Slowest relaxation of a stirred mixture of 4 species

N particles react by
2A ⇌ A + B, k = 3 forward, 1 back
2A ⇌ 2B, k = 9 forward, 1 back
A + D ⇌ B + D, k = 6 forward, 2 back
B + D ⇌ 2C, k = 3 forward, 1 back
at rates k·nn′/N, or k·n(n − 1)/N for like reactants. Bound the master equation's least nonzero decay rate Δ, over all compositions, as N → ∞.

All bounds are rounded outwards (lower ones down, upper ones up).

Write dp/dt = −Hp/N. Detailed balance holds at A:B:C:D = 1:3:3:1, so H is similar to a sum of positive terms hᵢⱼ, one for each pair of particles. It conserves n(C) + 2n(D). Two particles: H = [[24,−1,−2], [−6,1,0], [−18,0,2]] on AA,AB,BB; H = [[6,−2,0], [−6,5,−2], [0,−3,2]] on AD,BD,CC; and H = 0 on any other pair. So a pair term has norm at most 25.758.

Upper bounds. The fractions obey a′ = −21a² + ab − 6ad + 2b² + 2bd, b′ = 21a² − ab + 6ad − 2b² − 5bd + c², c′ = 6bd − 2c², d′ = −3bd + c². Near an equilibrium, linear observables are eigenfunctions up to an error of order 1/√N, so each nonzero eigenvalue x of the linearized dynamics is at least Δ. Among the species present, its matrix is minus the Jacobian. For absent species it is instead minus the rate matrix of one such particle in that background, which counts as lost when a reaction leaves two of them. A search for equilibria with low x gave these examples. By composition A:B:C:D,
0:0:0:1 has [[6,−2,0,0], [−6,5,0,0], [0,0,0,0], [0,0,0,0]], x²(x − 2)(x − 9) = 0, so Δ ≤ 2.
1:3:0:0 has [[39,−13,0,0], [−39,13,0,0], [0,0,0,0], [0,0,0,9]]/4, x²(4x − 9)(x − 13) = 0, so Δ ≤ 9/4.
36:108:18:1 has [[1410,−470,0,0], [−1410,473,−36,324], [0,−6,72,−648], [0,3,−36,324]]/163, x²(26569x² − 371477x + 748710) = 0, so Δ ≤ 2.443.
1:3:3:1 has [[45,−15,0,0], [−45,18,−6,9], [0,−6,12,−18], [0,3,−6,9]]/8, x²(64x² − 672x + 1395) = 0, so Δ ≤ (42 − 3√41)/8 ≤ 2.849.
1:3:6:4 has [[63,−21,0,0], [−63,33,−12,9], [0,−24,24,−18], [0,12,−12,9]]/14, x²(14x² − 129x + 252) = 0, so Δ ≤ 2.812.

Lower bounds. H² sums products of pair terms that coincide (≥ 0), share one particle (T) or are disjoint (R ≥ 0). If T + tR ≥ κH for n particles and some fixed t, averaging over the n-subsets of N particles gives T + tR(n − 3)/(N − 3) ≥ κH(N − 2)/(n − 2). For large N the left side is at most H², so Δ ≥ κ/(n − 2). For n = 3, κ is the least generalized eigenvalue away from the zero mode. On the classes of connected states on which H acts:
AAA,AAB,ABB,BBB: H = [[72,−2,−2,0], [−18,26,−2,−6], [−54,−6,4,0], [0,−18,0,6]], T = [[3474,−134,−96,12], [−1206,200,14,−36], [−2592,42,82,0], [324,−108,0,24]], 5κ³ − 282κ² + 1977κ − 2528 = 0, κ = 1.660
AAC,ABC,BBC: H = [[24,−1,−2], [−6,1,0], [−18,0,2]], T = [[0,0,0], [0,0,0], [0,0,0]], κ² = 0, κ = 0
AAD,ABD,ACC,BBD,BCC: H = [[36,−3,0,−2,0], [−18,12,−2,−4,0], [0,−3,2,0,0], [−18,−6,0,12,−2], [0,0,0,−6,2]], T = [[672,−85,2,−32,4], [−510,130,−14,−28,4], [18,−21,0,12,0], [−288,−42,12,90,−14], [108,18,0,−42,6]], 5κ⁴ − 131κ³ + 525κ² + 2149κ − 3660 = 0, κ = −3.257
ACD,BCD,CCC: H = [[6,−2,0], [−6,5,−6], [0,−3,6]], T = [[0,0,0], [0,12,−24], [0,−12,24]], κ(κ − 4) = 0, κ = 0
ADD,BDD,CCD: H = [[12,−4,0], [−12,10,−2], [0,−6,2]], T = [[96,−44,4], [−132,74,−10], [36,−30,6]], (κ − 2)(κ − 9) = 0, κ = 2
That proves nothing.
For n = 4, t = 1, κ is the least generalized eigenvalue away from the zero mode. On the worst classes of connected states on which H acts:
AAAC,AABC,ABBC,BBBC: H = [[72,−2,−2,0], [−18,26,−2,−6], [−54,−6,4,0], [0,−18,0,6]], T + R = [[3474,−134,−96,12], [−1206,200,14,−36], [−2592,42,82,0], [324,−108,0,24]], 5κ³ − 282κ² + 1977κ − 2528 = 0, κ = 1.660
AAAD,AABD,AACC,ABBD,ABCC,BBBD,BBCC: H = [[90,−4,0,−2,0,0,0], [−36,43,−2,−6,0,−6,0], [0,−3,26,0,−1,0,−2], [−54,−18,0,20,−2,−6,0], [0,0,−6,−6,3,0,0], [0,−18,0,−6,0,21,−2], [0,0,−18,0,0,−9,4]], T + R = [[6354,−424,4,−144,4,36,0], [−3816,1444,−124,−188,10,−192,16], [54,−186,96,24,−4,36,−8], [−3888,−564,48,476,−32,−108,8], [324,90,−24,−96,10,36,0], [972,−576,72,−108,12,354,−36], [0,216,−72,36,0,−162,20]], κ = −0.4788
AACD,ABCD,ACCC,BBCD,BCCC: H = [[36,−3,0,−2,0], [−18,12,−6,−4,0], [0,−3,6,0,0], [−18,−6,0,12,−6], [0,0,0,−6,6]], T + R = [[672,−85,6,−32,12], [−510,142,−66,−28,12], [18,−33,24,12,0], [−288,−42,36,114,−66], [108,18,0,−66,42]], 5κ⁴ − 171κ³ + 1593κ² − 3199κ − 5644 = 0, κ = −1.095
AADD,ABDD,ACCD,BBDD,BCCD,CCCC: H = [[48,−5,0,−2,0,0], [−30,23,−2,−8,0,0], [0,−6,8,0,−2,0], [−18,−12,0,22,−2,0], [0,0,−6,−12,7,−12], [0,0,0,0,−3,12]], T + R = [[1680,−262,6,−48,4,0], [−1572,598,−48,−224,16,0], [108,−144,30,72,−8,0], [−432,−336,36,428,−44,24], [216,144,−24,−264,68,−144], [0,0,0,36,−36,120]], κ = 1.620
ADDD,BDDD,CCDD: H = [[18,−6,0], [−18,15,−2], [0,−9,2]], T + R = [[288,−132,8], [−396,222,−20], [108,−90,12]], (κ − 4)(κ − 18) = 0, κ = 4
That proves nothing.

Lower bounds on Δ as n grows. Knabe's version uses only the n-particle gap ε and the pair term's norm, and the other columns are κ/(n − 2):
n | largest matrix | gap ε of H ≥ | Knabe (ε − 25.758)/(n − 2) | t = 0 | t = 1 | t = 100 | seconds
3 | 5 | 1.242 | none | fails (≈ −3.3) | fails (≈ −3.3) | fails (≈ −3.3) | 0.02
4 | 7 | 2.62 | none | fails (≈ −0.89) | fails (≈ −0.55) | fails (≈ −0.55) | 0.03
5 | 9 | 4.753 | none | fails (≈ −0.29) | 0.286 | 2 | 0.06
7 | 15 | 10.47 | none | 0.225 | 1.23 | 2 | 0.1
10 | 26 | 19.7 | none | 0.522 | 2 | 2 | 0.2
15 | 51 | 29.7 | 0.303 | 0.721 | 2 | 2 | 0.6
25 | 126 | 49.71 | 1.04 | 0.879 | 2 | 2 | 8

So Δ = 2 exactly. A worst state (uncertified) at n = 25, t = 100 has mean composition 2:2:<1:96%, against 0:0:0:100% for the best equilibrium above.